Choosing moments to bound the energy of a hexagonal bipyramid in the Hubbard model

The eight sites have one orbital each, and the 18 bonds are 1–2–…–7, 1–6, 1–7, 1–8, 2–7, 2–8, 3–7, 3–8, 4–7, 4–8, 5–7, 5–8 and 6–8. The Hamiltonian is H = −Σ tᵢⱼhᵢⱼ + U Σ nᵢ↑nᵢ↓, where hᵢⱼ = Σσ (c†ᵢσ cⱼσ + h.c.) hops along a bond. The hopping tᵢⱼ is 0.5 on 1–7, 1–8, 2–7, 2–8, 3–7, 3–8, 4–7, 4–8, 5–7, 5–8, 6–7 and 6–8, and 1 on the other bonds, with U = 2.

E₀ is the lowest energy of this finite lattice model with eight electrons. Which of 12 families of constraints raise a lower bound on it most?

Bounds are rounded outwards (lower ones down, upper ones up), and in the table of candidates, shares between 1.5% and 2% are rounded down. Unless stated otherwise, gaps and percentages come from the printed numbers.

The one-electron levels are −3, −1 (twice), 0, 1 (three times) and 2, so eight free electrons close a shell below a gap of 1.000, at a total of −10.00. With the interaction, the best determinant found, which breaks spin symmetry with |n↑ − n↓| up to 0.72, gives E₀ ≤ −6.055014, and a Lanczos vector of spin 0 over 4900 determinants gives E₀ ≤ −6.574121. Their difference, 0.519107, serves as the correlation energy.

A ground state makes the matrix ⟨A†B⟩ positive semidefinite for A, B in any list of operators, and has ⟨A†(Σnᵢ − 8)⟩ = 0, so the least ⟨H⟩ under these conditions is a lower bound. The first list has 1, cᵢσ, nᵢ, nᵢ↑nᵢ↓, cᵢ↑cᵢ↓, the spins Sᵢ and their adjoints. Averaging over spin rotations and the 24 permutations of the sites that preserve H leaves 35 unknown moments, and the bound is −9.582578. No state has the optimal moments found. They make site 1 empty, single and double with probabilities p₀ = 0.000, p₁ = 1.000 and p₂ = 0.000, for which Cauchy–Schwarz limits √(⟨h₁₂⟩² + ⟨h₁₆⟩² + ⟨h₁₇⟩² + ⟨h₁₈⟩²) to √(8p₁)(√p₀ + √p₂) = 0.00, yet they have √(1.161² + 1.161² + 0.436² + 0.436²) = 1.75.

At site 1 the equations of motion are
  [c₁↑, H] = −c₂↑ − c₆↑ − 0.5c₇↑ − 0.5c₈↑ + 2n₁↓c₁↑,
  [n₁↓c₁↑, H] = 2n₁↓c₁↑ − (n₁↓c₂↑ − S⁻₁c₂↓ + c†₂↓c₁↑c₁↓) − (n₁↓c₆↑ − S⁻₁c₆↓ + c†₆↓c₁↑c₁↓) − 0.5(n₁↓c₇↑ − S⁻₁c₇↓ + c†₇↓c₁↑c₁↓) − 0.5(n₁↓c₈↑ − S⁻₁c₈↓ + c†₈↓c₁↑c₁↓).
They suggest some of these 12 candidates, each taken together with adjoints, spin-rotated images and i ↔ j:
- Hubbard operators: nᵢ↓cᵢ↑ on the 8 sites
- hops: Σσ c†ᵢσ cⱼσ on the 18 bonds
- singlet pairs: cᵢ↑cⱼ↓ − cᵢ↓cⱼ↑ on the 18 bonds
- spin-dressed electrons: Sᶻᵢcⱼ↑ + S⁻ᵢcⱼ↓ on the 18 bonds
- charge-dressed electrons: nᵢcⱼ↑ on the 18 bonds
- pair-dressed holes: c†ⱼ↓cᵢ↑cᵢ↓ on the 18 bonds
- spin-3/2 operators: S⁺ᵢcⱼ↓ on the 18 bonds
- spin-dressed Hubbard operators: Sᶻᵢ(nⱼ↓ − ½)cⱼ↑ + S⁻ᵢ(nⱼ↑ − ½)cⱼ↓ on the 18 bonds
- distant spin dressings: Sᶻᵢcₖ↑ + S⁻ᵢcₖ↓ on the 10 pairs i, k two bonds apart
- distant pairs: cᵢσ cₖσ′ on the 10 pairs i, k two bonds apart
- two-site density matrices: ρ ⪰ 0 on the 18 bonds
- three-site density matrices: ρ ⪰ 0 on the 42 connected triples

Each round tries every candidate left. The table gives the share of the remaining gap that it closes, and the best is kept. A row ends when its family is kept. We stop after six rounds. Figures for sets whose bounds aren't printed use unrounded values.

candidate | round 1 | round 2 | round 3 | round 4 | round 5 | round 6
Hubbard operators | 84%
hops | 32% | 0% | 0% | 0% | 3% | 0.2%
singlet pairs | 35% | 0% | 0% | 0% | 0% | 0%
spin-dressed electrons | 0% | 69%
charge-dressed electrons | 47% | 22% | 21% | 5% | 17% | 9%
pair-dressed holes | 30% | 4% | 6% | 1% | 5% | 14%
spin-3/2 operators | 0% | 0% | 14% | 1.9% | 2% | 1%
spin-dressed Hubbard operators | 0% | 14% | 20% | 40%
distant spin dressings | 0% | 42% | 77%
distant pairs | 17% | 0% | 1% | 0% | 0% | 0%
two-site density matrices | 23% | 0% | 0% | 0% | 4% | 0%
three-site density matrices | 62% | 33% | 19% | 2% | 18%

round | added | moments | largest block | seconds for the kept set | E₀ ≥ | gap/correlation energy
1 | Hubbard operators | 46 | 6 | 0.03 | −7.045859 | 91%
2 | spin-dressed electrons | 109 | 13 | 0.09 | −6.718953 | 28%
3 | distant spin dressings | 162 | 19 | 0.1 | −6.608153 | 6.6%
4 | spin-dressed Hubbard operators | 281 | 26 | 0.3 | −6.594421 | 3.9%
5 | three-site density matrices | 409 | 26 | 0.4 | −6.590804 | 3.2%
6 | pair-dressed holes | 504 | 33 | 0.9 | −6.588447 | 2.8%

The spin-dressed electrons work together with the Hubbard operators: they raise the bound by under 0.001 in round 1, but by 0.326906 in round 2. Once the Hubbard operators are in, the gain from three-site density matrices falls from 1.866 to 0.154. Leaving one family out of the final set multiplies its gap by 22 (Hubbard operators), 7.7 (spin-dressed electrons), 5.0 (distant spin dressings), 2.0 (spin-dressed Hubbard operators), 1.35 (three-site density matrices) and 1.16 (pair-dressed holes).

Here are some uncertified moments of the optima found, beside the symmetry-averaged trial state's. Spin correlations are left out where the energy needn't fix them yet.

moment | round 1 | round 2 | round 6 | trial state
⟨n₁⟩ | 0.992 | 0.960 | 0.945 | 0.944
⟨n₇⟩ | 1.024 | 1.120 | 1.166 | 1.169
⟨n₁↑n₁↓⟩ | 0.143 | 0.152 | 0.159 | 0.161
⟨n₇↑n₇↓⟩ | 0.090 | 0.176 | 0.207 | 0.210
⟨h₁₂⟩ | 1.075 | 1.124 | 1.159 | 1.163
⟨h₁₇⟩ | 0.445 | 0.417 | 0.395 | 0.395
⟨S₁·S₂⟩ | – | −0.224 | −0.201 | −0.198
⟨S₁·S₇⟩ | – | −0.025 | −0.018 | −0.018

The mean occupations per one-electron orbital, each rounded on its own, are:

level | round 1 | round 2 | round 6 | trial state
−3.000 | 1.989 | 1.961 | 1.971 | 1.968
−1.000 | 1.942 | 1.933 | 1.933 | 1.939
0.000 | 1.443 | 1.675 | 1.742 | 1.753
1.000 | 0.213 | 0.164 | 0.130 | 0.124
2.000 | 0.045 | 0.005 | 0.030 | 0.030

With the multipliers checked in interval arithmetic, the families kept give −6.588447 ≤ E₀ ≤ −6.574121. For other values of U, here is the bracket with the first list and Hubbard operators, and the share of it that one more family closes.

U | −8 | −2 | 1 | 4 | 8 | 16
E₀ ≤ | −34.592 | −14.706 | −8.122 | −4.387 | −2.417 | −1.246
E₀ ≥ | −35.594 | −15.063 | −8.243 | −5.397 | −3.594 | −2.086
hops | 0% | 0% | 0% | 0% | 0% | 0%
singlet pairs | 0% | 0% | 0% | 0% | 0% | 0%
spin-dressed electrons | 11% | 33% | 66% | 67% | 71% | 76%
charge-dressed electrons | 45% | 39% | 36% | 17% | 16% | 15%
pair-dressed holes | 20% | 12% | 7% | 4% | 3% | 2%
spin-3/2 operators | 0% | 0% | 0% | 0% | 0% | 0%
spin-dressed Hubbard operators | 11% | 19% | 12% | 22% | 41% | 70%
distant spin dressings | 4% | 17% | 52% | 20% | 16% | 10%
distant pairs | 0% | 0% | 0% | 0% | 0% | 0%
two-site density matrices | 0% | 0% | 0% | 0% | 0% | 1%
three-site density matrices | 33% | 37% | 31% | 27% | 32% | 40%